The size of the ground state of the Hulthén potential, from energies alone

In the continuum in three dimensions, H = −½∇² + V(r) in atomic units, with V(r) = −0.05/(e^(0.05r) − 1). Without its wavefunction, bound the ground state's kinetic energy ⟨T⟩, ⟨r²⟩, ⟨1/r⟩, the probability P of r < 1, and the polarizability α, defined by the second-order shift −½αF² under a potential Fz. Each gap is relative to the middle of its interval.

Bounds are rounded outwards (lower ones down, upper ones up), and the least transition energy Δ is rounded down. Gaps and other percentages come from the printed numbers.

Validated node counts give −0.4753126 < E < −0.4753124 for the ground state, and put the lowest p level above −0.1010425. So every dipole transition costs at least Δ = 0.374269. The Thomas–Reiche–Kuhn sum Σ(Eₙ − E)|⟨n|z|0⟩|² = 0.5 then gives ⟨r²⟩ ≤ 1.5/Δ ≤ 4.0079 and ⟨T⟩ ≥ 3Δ/4 ≥ 0.28070 (Bertlmann–Martin).

For any f, the ground-state energy E(δ) of H + δf is concave in δ, with slope ⟨f⟩ at 0. So ⟨f⟩ lies between (E(δ) − E)/δ and (E − E(−δ))/δ, which need only lower bounds on E(±δ) and the upper bound on E. A numerical wavefunction was used to choose the size of δ, but any δ gives valid bounds.

For f = T, which changes the mass:
δ | E(δ) above | lower | E(−δ) above | upper | gap
0.1 | −0.4299 | 0.45 | −0.5309 | 0.56 | 22%
0.02 | −0.465515 | 0.489 | −0.485511 | 0.510 | 4.2%
0.004 | −0.4733218 | 0.4976 | −0.4773193 | 0.5018 | 0.84%

For f = r², H − δf is unbounded below, which gives no upper bound:
δ | E(δ) above | lower
0.02 | −0.42320 | 2.60
0.004 | −0.463751 | 2.89
0.0008 | −0.4729304 | 2.977

For f = 1/r:
δ | E(δ) above | lower | E(−δ) above | upper | gap
0.05 | −0.426579 | 0.974 | −0.526548 | 1.025 | 5.1%
0.01 | −0.465366 | 0.994 | −0.485360 | 1.005 | 1.1%
0.002 | −0.4733152 | 0.9986 | −0.4773139 | 1.0008 | 0.22%

For P, f is 1 inside r = 1 and 0 outside:
δ | E(δ) above | lower | E(−δ) above | upper | gap
0.2 | −0.41692 | 0.291 | −0.54632 | 0.356 | 20%
0.04 | −0.462640 | 0.316 | −0.488493 | 0.330 | 4.3%
0.008 | −0.4727374 | 0.3218 | −0.4779079 | 0.3245 | 0.84%

From ⟨T⟩ ≤ 0.5018, Heisenberg's inequality gives ⟨r²⟩ ≥ 1.125/⟨T⟩ ≥ 2.2419, and its Coulomb version gives ⟨1/r⟩ ≤ √(⟨T⟩/0.5) ≤ 1.0018. The first is exact for a Gaussian and the second for an exponential. At the uncertified true values, ⟨T⟩ ≈ 0.49969, ⟨r²⟩ ≈ 3.0028 and ⟨1/r⟩ ≈ 0.99969, these two inequalities miss by 25% and at most 0.02%, while the sum rule misses ⟨r²⟩ by 33% and ⟨T⟩ by 44%.

Altogether 2.977 ≤ ⟨r²⟩ ≤ 4.0079. Since α = 2Σ|⟨n|z|0⟩|²/(Eₙ − E), Cauchy–Schwarz with the sum rule gives α ≥ ⟨r²⟩²/2.25 ≥ 3.9 (Kirkwood), and replacing each denominator by Δ gives α ≤ 2⟨r²⟩/(3Δ) ≤ 7.2.

The same steps for other parameters, each with its own small δ:
- V = −0.01/(e^(0.01r) − 1) has Δ = 0.37497 and 0.2812 ≤ ⟨T⟩ ≤ 0.5021, so 2.240 ≤ ⟨r²⟩ ≤ 4.001, which miss the uncertified 3.0001 by 25% and 33%. Concavity gives ⟨r²⟩ ≥ 2.975, so 3.93 ≤ α ≤ 7.12.
- V = −0.025/(e^(0.025r) − 1) has Δ = 0.37481 and 0.2811 ≤ ⟨T⟩ ≤ 0.502, so 2.241 ≤ ⟨r²⟩ ≤ 4.003, which miss the uncertified 3.0007 by 25% and 33%. Concavity gives ⟨r²⟩ ≥ 2.975, so 3.93 ≤ α ≤ 7.13.
- V = −0.1/(e^(0.1r) − 1) has Δ = 0.37207 and 0.2790 ≤ ⟨T⟩ ≤ 0.5008, so 2.246 ≤ ⟨r²⟩ ≤ 4.032, which miss the uncertified 3.0113 by 25% and 34%. Concavity gives ⟨r²⟩ ≥ 2.985, so 3.96 ≤ α ≤ 7.23.
- V = −0.2/(e^(0.2r) − 1) has Δ = 0.36311 and 0.2723 ≤ ⟨T⟩ ≤ 0.4971, so 2.263 ≤ ⟨r²⟩ ≤ 4.131, which miss the uncertified 3.0457 by 26% and 36%. Concavity gives ⟨r²⟩ ≥ 3.018, so 4.04 ≤ α ≤ 7.59.
- V = −0.3/(e^(0.3r) − 1) has Δ = 0.34745 and 0.2605 ≤ ⟨T⟩ ≤ 0.4908, so 2.292 ≤ ⟨r²⟩ ≤ 4.318, which miss the uncertified 3.1046 by 26% and 39%. Concavity gives ⟨r²⟩ ≥ 3.089, so 4.24 ≤ α ≤ 8.29.